Masses 1, 4, 10 and 10 with charges 1, 2, 2 and 2 in a 3D trap, at coupling 0.2

In the 3D continuum (ħ = 1), with no exchange symmetry imposed,
H = p₁²/2 + p₂²/8 + p₃²/20 + p₄²/20 + r₁²/2 + r₂² + r₃² + r₄² + 0.4/r₁₂ + 0.4/r₁₃ + 0.4/r₁₄ + 0.8/r₂₃ + 0.8/r₂₄ + 0.8/r₃₄.
Bound the lowest energy E.

Final and intermediate bounds are rounded outwards (lower ones down, upper ones up), with their coefficients rounded in the safe direction. Gaps come from the printed bounds.

1. No repulsion. Dropping the positive repulsion leaves independent oscillators, so E ≥ (3/2)(1 + √2/2 + √5/5 + √5/5) ≥ 3.902.

2. Tangents. By convexity in r², g/r ≥ 3g/(2d) − gr²/(2d³):
d = 1.6: 0.4/r₁₂ ≥ 0.375 − 0.098r₁₂²/2
d = 1.6: 0.4/r₁₃ ≥ 0.375 − 0.098r₁₃²/2
d = 1.6: 0.4/r₁₄ ≥ 0.375 − 0.098r₁₄²/2
d = 1.2: 0.8/r₂₃ ≥ 1 − 0.463r₂₃²/2
d = 1.2: 0.8/r₂₄ ≥ 1 − 0.463r₂₄²/2
d = 1.2: 0.8/r₃₄ ≥ 1 − 0.463r₃₄²/2
The potential is then at least 4.125 + Σ Kᵢⱼrᵢ·rⱼ/2, with K = [0.706, 0.098, 0.098, 0.098; 0.098, 0.976, 0.463, 0.463; 0.098, 0.463, 0.976, 0.463; 0.098, 0.463, 0.463, 0.976].

3. A sum of squares. For symmetric B and the mass matrix M, Σ ‖(∇ⱼ + (Br)ⱼ)ψ‖²/(2mⱼ) ≥ 0 says that the kinetic energy plus r·BM⁻¹Br/2 is at least (3/2)Σ Bᵢᵢ/mᵢ. B = [0.83, 0.07, 0.07, 0.07; 0.07, 1.9, 0.55, 0.55; 0.07, 0.55, 2.9, 0.66; 0.07, 0.55, 0.66, 2.9] leaves
K − BM⁻¹B = [0.014895, −0.00105, 0.005355, 0.005355; −0.00105, 0.0081, 0.00105, 0.00105; 0.005355, 0.00105, 0.010915, −0.000325; 0.005355, 0.00105, −0.000325, 0.010915],
which is diagonally dominant, hence nonnegative. Dropping it, E ≥ 4.125 + (3/2)(0.83 + 1.9/4 + 2.9/10 + 2.9/10) ≥ 6.952.

4. A Gaussian trial state. In exp(−r·Cr/20), ⟨pᵢ²⟩ = 0.15Cᵢᵢ, and each Cartesian component has the covariance 5C⁻¹. A component of rᵢⱼ has the variance σ² = 5(C⁻¹ᵢᵢ + C⁻¹ⱼⱼ − 2C⁻¹ᵢⱼ), and ⟨1/rᵢⱼ⟩ = √(2/π)/σ. Take C = [8, 1, 1, 1; 1, 19, 6, 6; 1, 6, 27, 8; 1, 6, 8, 27], whose leading minors are 8, 151, 3782, 89205, with C⁻¹ = [11267, −437, −247, −247; −437, 5282, −893, −893; −247, −893, 3782, −913; −247, −893, −913, 3782]/89205.
Kinetic energy: 0.075(8 + 19/4 + 27/10 + 27/10) ≤ 1.3613
Trap: (15/2)(11267 + 2·5282 + 2·3782 + 2·3782)/89205 ≤ 3.1074
Repulsion: √(35682/π)·(0.4/√17423 + 0.4/√15543 + 0.4/√15543 + 0.8/√10850 + 0.8/√10850 + 0.8/√9390) ≤ 3.5237
So E ≤ 1.3613 + 3.1074 + 3.5237 ≤ 7.993.

Result: 6.952 ≤ E ≤ 7.993. The gap is 25.4% of the trial energy's rise above step 1, 4.091.

Second case. With no exchange symmetry imposed,
H = p₁²/2 + p₂²/8 + p₃²/20 + p₄²/20 + r₁²/2 + r₂² + r₃² + r₄² + 1/r₁₂ + 1/r₁₃ + 1/r₁₄ + 2/r₂₃ + 2/r₂₄ + 2/r₃₄.

1. No repulsion. Dropping the positive repulsion leaves independent oscillators, so E ≥ (3/2)(1 + √2/2 + √5/5 + √5/5) ≥ 3.90.

2. Tangents. By convexity in r², g/r ≥ 3g/(2d) − gr²/(2d³):
d = 2: 1/r₁₂ ≥ 0.75 − 0.125r₁₂²/2
d = 1.8: 1/r₁₃ ≥ 0.833 − 0.172r₁₃²/2
d = 2: 1/r₁₄ ≥ 0.75 − 0.125r₁₄²/2
d = 1.6: 2/r₂₃ ≥ 1.875 − 0.489r₂₃²/2
d = 1.6: 2/r₂₄ ≥ 1.875 − 0.489r₂₄²/2
d = 1.5: 2/r₃₄ ≥ 2 − 0.593r₃₄²/2
The potential is then at least 8.083 + Σ Kᵢⱼrᵢ·rⱼ/2, with K = [0.578, 0.125, 0.172, 0.125; 0.125, 0.897, 0.489, 0.489; 0.172, 0.489, 0.746, 0.593; 0.125, 0.489, 0.593, 0.793].

3. A sum of squares. B = [0.75, 0.09, 0.15, 0.1; 0.09, 1.8, 0.61, 0.6; 0.15, 0.61, 2.27, 1.04; 0.1, 0.6, 1.04, 2.4] leaves
K − BM⁻¹B = [0.010225, 0.00185, 0.001325, −0.0031; 0.00185, 0.00569, 0.00013, 0.00256; 0.001325, 0.00013, 0.007025, 0.00082; −0.0031, 0.00256, 0.00082, 0.00884],
which is diagonally dominant, hence nonnegative. Dropping it, E ≥ 8.083 + (3/2)(0.75 + 1.8/4 + 2.27/10 + 2.4/10) ≥ 10.58.

4. A Gaussian trial state. Take C = [6, 1, 2, 2; 1, 15, 8, 8; 2, 8, 20, 10; 2, 8, 10, 20], whose leading minors are 6, 89, 1368, 18460, with C⁻¹ = [3220, 20, −220, −220; 20, 1720, −460, −460; −220, −460, 1368, −478; −220, −460, −478, 1368]/18460.
Kinetic energy: 0.075(6 + 15/4 + 20/10 + 20/10) ≤ 1.032
Trap: (15/2)(3220 + 2·1720 + 2·1368 + 2·1368)/18460 ≤ 4.930
Repulsion: √(7384/π)·(1/√4900 + 1/√5028 + 1/√5028 + 2/√4008 + 2/√4008 + 2/√3692) ≤ 6.719
So E ≤ 1.032 + 4.930 + 6.719 ≤ 12.69.

Result: 10.58 ≤ E ≤ 12.69. The gap is 24.0% of the trial energy's rise above step 1, 8.79.

Third case. With no exchange symmetry imposed,
H = p₁²/2 + p₂²/8 + p₃²/20 + p₄²/20 + r₁²/2 + r₂² + r₃² + r₄² + 2/r₁₂ + 2/r₁₃ + 2/r₁₄ + 4/r₂₃ + 4/r₂₄ + 4/r₃₄.

1. No repulsion. As in the last case.

2. Tangents. By convexity in r², g/r ≥ 3g/(2d) − gr²/(2d³):
d = 2.104: 2/r₁₂ ≥ 1.425 − 0.215r₁₂²/2
d = 2.5: 2/r₁₃ ≥ 1.2 − 0.128r₁₃²/2
d = 2.02: 2/r₁₄ ≥ 1.485 − 0.243r₁₄²/2
d = 2: 4/r₂₃ ≥ 3 − 0.5r₂₃²/2
d = 2: 4/r₂₄ ≥ 3 − 0.5r₂₄²/2
d = 1.9: 4/r₃₄ ≥ 3.157 − 0.584r₃₄²/2
The potential is then at least 13.267 + Σ Kᵢⱼrᵢ·rⱼ/2, with K = [0.414, 0.215, 0.128, 0.243; 0.215, 0.785, 0.5, 0.5; 0.128, 0.5, 0.788, 0.584; 0.243, 0.5, 0.584, 0.673].

3. A sum of squares. B = [0.62, 0.19, 0.08, 0.25; 0.19, 1.62, 0.65, 0.64; 0.08, 0.65, 2.36, 1.06; 0.25, 0.64, 1.06, 1.97] leaves
K − BM⁻¹B = [0.013685, −0.00095, 0.002145, −0.00013; −0.00095, 0.00959, 0.00031, −0.00168; 0.002145, 0.00031, 0.006655, 0.00102; −0.00013, −0.00168, 0.00102, 0.00765],
which is diagonally dominant, hence nonnegative. Dropping it, E ≥ 13.267 + (3/2)(0.62 + 1.62/4 + 2.36/10 + 1.97/10) ≥ 15.45.

4. A Gaussian trial state. Take C = [7, 1, 1, 2; 1, 14, 10, 9; 1, 10, 19, 9; 2, 9, 9, 18], whose leading minors are 7, 97, 1149, 13115, with C⁻¹ = [1935, 0, 0, −215; 0, 1769, −671, −549; 0, −671, 1159, −244; −215, −549, −244, 1149]/13115.
Kinetic energy: 0.075(7 + 14/4 + 19/10 + 18/10) = 1.065
Trap: (15/2)(1935 + 2·1769 + 2·1159 + 2·1149)/13115 ≤ 5.770
Repulsion: √(5246/π)·(2/√3704 + 2/√3094 + 2/√3514 + 4/√4270 + 4/√4016 + 4/√2796) ≤ 12.363
So E ≤ 1.065 + 5.770 + 12.363 ≤ 19.20.

Result: 15.45 ≤ E ≤ 19.20. The gap is 24.5% of the trial energy's rise above step 1, 15.3.